An organic radical with 25 nuclei, in a field

An electron spin 1/2 has H = 1000 Sᶻ + Σ A S·I (model values, MHz) with 6 × ²H (I = 1, A = 50), 4 × ¹⁹F (I = 1/2, A = 40), 4 × ¹³C (I = 1/2, A = 30), 4 × ¹H (I = 1/2, A = 24), 1 × ¹H (I = 1/2, A = 12) and 6 × ¹⁴N (I = 1, A = 10). Bound the lowest energy E at M = Sᶻ + Σ Iᶻ = −8, 0 and 13.

Bounds are rounded outwards (lower ones down, upper ones up), and the pieces' minima and the coefficients in Hψ/ψ are rounded down. Gains and percentages come from the printed bounds.

A star of bonds has no sign problem, so by Perron–Frobenius each group's total spin K is maximal in the lowest state, K = (6, 2, 2, 2, 1/2, 6). Give each a piece A S·K + βSᶻ − μm, with m = Sᶻ + Kᶻ. These sum to H − μM if Σβ = 1000 + 5μ, and then E ≥ μM + the sum of their minima. Their lower Breit–Rabi levels are −A/4 − μm − ½√(A²(K+½)² + 2Aβm + β²), or AK/2 ± β/2 − μm in the stretched states m = ±(K+½). With μ = 0, β = (349, 228, 172, 138, 44, 69) gives E ≥ −336.297 − 159.453 − 120.072 − 96.250 − 25.804 − 66.874 = −804.75 at every M.

Barta's bound is E ≥ min Hψ/ψ for any ψ > 0, with the off-diagonal elements made negative. View a group as 2K qubits with n up, and take ψ = Π zⁿ. To the diagonal energy, flip-flops add −Σ|A|z(2K − n)/2 with the electron up, and −Σ|A|n/(2z) with it down.

M = −8. The basis state Sᶻ = −1/2, Kᶻ = (5, −2, −2, −2, −1/2, −6) gives E ≤ −(1000 + 50×5 − 40×2 − 30×2 − 24×2 − 12×1/2 − 10×6)/2 = −498. With μ = −19 the minima are:
  A = 50, β = 450, at m = 1/2: −12.5 + 9.5 − ½√(325² + 22500 + 450²) ≥ −290.500
  A = 40, β = 164, at m = −1/2: −10 − 9.5 − ½√(100² − 6560 + 164²) ≥ −106.587
  A = 30, β = 133, at m = −3/2: −7.5 − 28.5 − ½√(75² − 11970 + 133²) ≥ −89.255
  A = 24, β = 106, at m = −3/2: −6 − 28.5 − ½√(60² − 7632 + 106²) ≥ −76.939
  A = 12, β = −10, at m = −1 (stretched): 3 + 5 − 19 ≥ −11.000
  A = 10, β = 62, at m = −11/2: −2.5 − 104.5 − ½√(65² − 6820 + 62²) ≥ −124.671
So E ≥ −290.500 − 106.587 − 89.255 − 76.939 − 11.000 − 124.671 + 152 = −546.952. With z = (2.38, 1.29, 0.731, 0.51, 0.203, 0.164), Hψ/ψ is at least:
  electron up, Σn = 10: −673.598 + 84.5n₁ + 45.8n₂ + 25.965n₃ + 18.12n₄ + 7.218n₅ + 5.82n₆, least at (0, 0, 0, 0, 0, 10): −615.398
  electron down, Σn = 11: −223 − 35.505n₁ − 35.504n₂ − 35.52n₃ − 35.53n₄ − 35.557n₅ − 35.488n₆, least at (2, 0, 4, 4, 1, 0): −613.767
So E ≥ −615.398 by Barta. Diagonalizing 2507 states certifies [−532.553, −532.552], with ⟨Kᶻ⟩ ≈ (2.13, −0.22, −1.34, −1.71, −0.49, −5.94).

M = 0. The basis state Sᶻ = −1/2, Kᶻ = (6, 2, 1, −2, −1/2, −6) gives E ≤ −(1000 + 50×6 + 40×2 + 30×1 − 24×2 − 12×1/2 − 10×6)/2 = −648. With μ = −13.9 the minima are:
  A = 50, β = 356, at m = 9/2: −12.5 + 62.55 − ½√(325² + 160200 + 356²) ≥ −263.224
  A = 40, β = 153, at m = 3/2: −10 + 20.85 − ½√(100² + 18360 + 153²) ≥ −102.915
  A = 30, β = 182, at m = 1/2: −7.5 + 6.95 − ½√(75² + 5460 + 182²) ≥ −105.680
  A = 24, β = 162.5, at m = −3/2: −6 − 20.85 − ½√(60² − 11700 + 162.5²) ≥ −94.501
  A = 12, β = −3, at m = −1 (stretched): 3 + 1.5 − 13.9 ≥ −9.400
  A = 10, β = 80, at m = −13/2 (stretched): 30 − 40 − 90.35 ≥ −100.350
So E ≥ −263.224 − 102.915 − 105.680 − 94.501 − 9.400 − 100.350 = −676.07. With z = (2.7, 2.7, 2.7, 1.4, 1, 1), Hψ/ψ is at least:
  electron up, Σn = 18: −1098.2 + 92.5n₁ + 74n₂ + 55.5n₃ + 28.8n₄ + 12n₅ + 10n₆, least at (0, 0, 1, 4, 1, 12): −795.5
  electron down, Σn = 19: −223 − 34.26n₁ − 27.408n₂ − 20.556n₃ − 20.572n₄ − 12n₅ − 10n₆, least at (12, 4, 0, 3, 0, 0): −805.468
So E ≥ −805.468 by Barta. Diagonalizing 5478 states certifies [−660.09, −660.08], with ⟨Kᶻ⟩ ≈ (5.48, 1.70, 0.89, −1.15, −0.49, −5.94).

M = 13. The basis state Sᶻ = −1/2, Kᶻ = (6, 2, 2, 2, 1/2, 1) gives E ≤ −(1000 + 50×6 + 40×2 + 30×2 + 24×2 + 12×1/2 + 10×1)/2 = −752. With μ = −4.6 the minima are:
  A = 50, β = 278, at m = 11/2: −12.5 + 25.3 − ½√(325² + 152900 + 278²) ≥ −276.946
  A = 40, β = 195, at m = 3/2: −10 + 6.9 − ½√(100² + 23400 + 195²) ≥ −136.728
  A = 30, β = 146, at m = 3/2: −7.5 + 6.9 − ½√(75² + 13140 + 146²) ≥ −100.702
  A = 24, β = 117, at m = 3/2: −6 + 6.9 − ½√(60² + 8424 + 117²) ≥ −79.277
  A = 12, β = 38, at m = 0: −3 − ½√(12² + 38²) ≥ −22.925
  A = 10, β = 203, at m = 1/2: −2.5 + 2.3 − ½√(65² + 2030 + 203²) ≥ −109.132
So E ≥ −276.946 − 136.728 − 100.702 − 79.277 − 22.925 − 109.132 − 59.8 = −785.51. With z = (9.493, 12.12, 16.49, 20.86, 42.72, 51.46), Hψ/ψ is at least:
  electron up, Σn = 31: −8929.1 + 262.325n₁ + 262.4n₂ + 262.35n₃ + 262.32n₄ + 262.32n₅ + 262.3n₆, least at (12, 0, 2, 4, 1, 12): −797.3
  electron down, Σn = 32: −223 − 27.634n₁ − 21.651n₂ − 15.91n₃ − 12.576n₄ − 6.141n₅ − 5.098n₆, least at (12, 4, 4, 4, 1, 7): −796.983
So E ≥ −797.3 by Barta. Diagonalizing 511 states certifies [−760.356, −760.355], with ⟨Kᶻ⟩ ≈ (5.97, 1.99, 1.99, 1.98, 0.46, 1.10).

Each bound's distance from the upper end of E's enclosure, relative to that end's gain below the basis state. The last two bounds optimize a log ψ that is quadratic in the n's:
M | gain | pieces | Barta | quadratic, lower | quadratic, upper
−8 | 34.552 | 42% | 240% | −533.33 (2.3%) | −532.544 (0.023%)
0 | 12.08 | 132% | 1204% | −667.22 (59%) | −659.91 (1.4%)
13 | 8.355 | 301% | 442% | −764.29 (47%) | −760.335 (0.24%)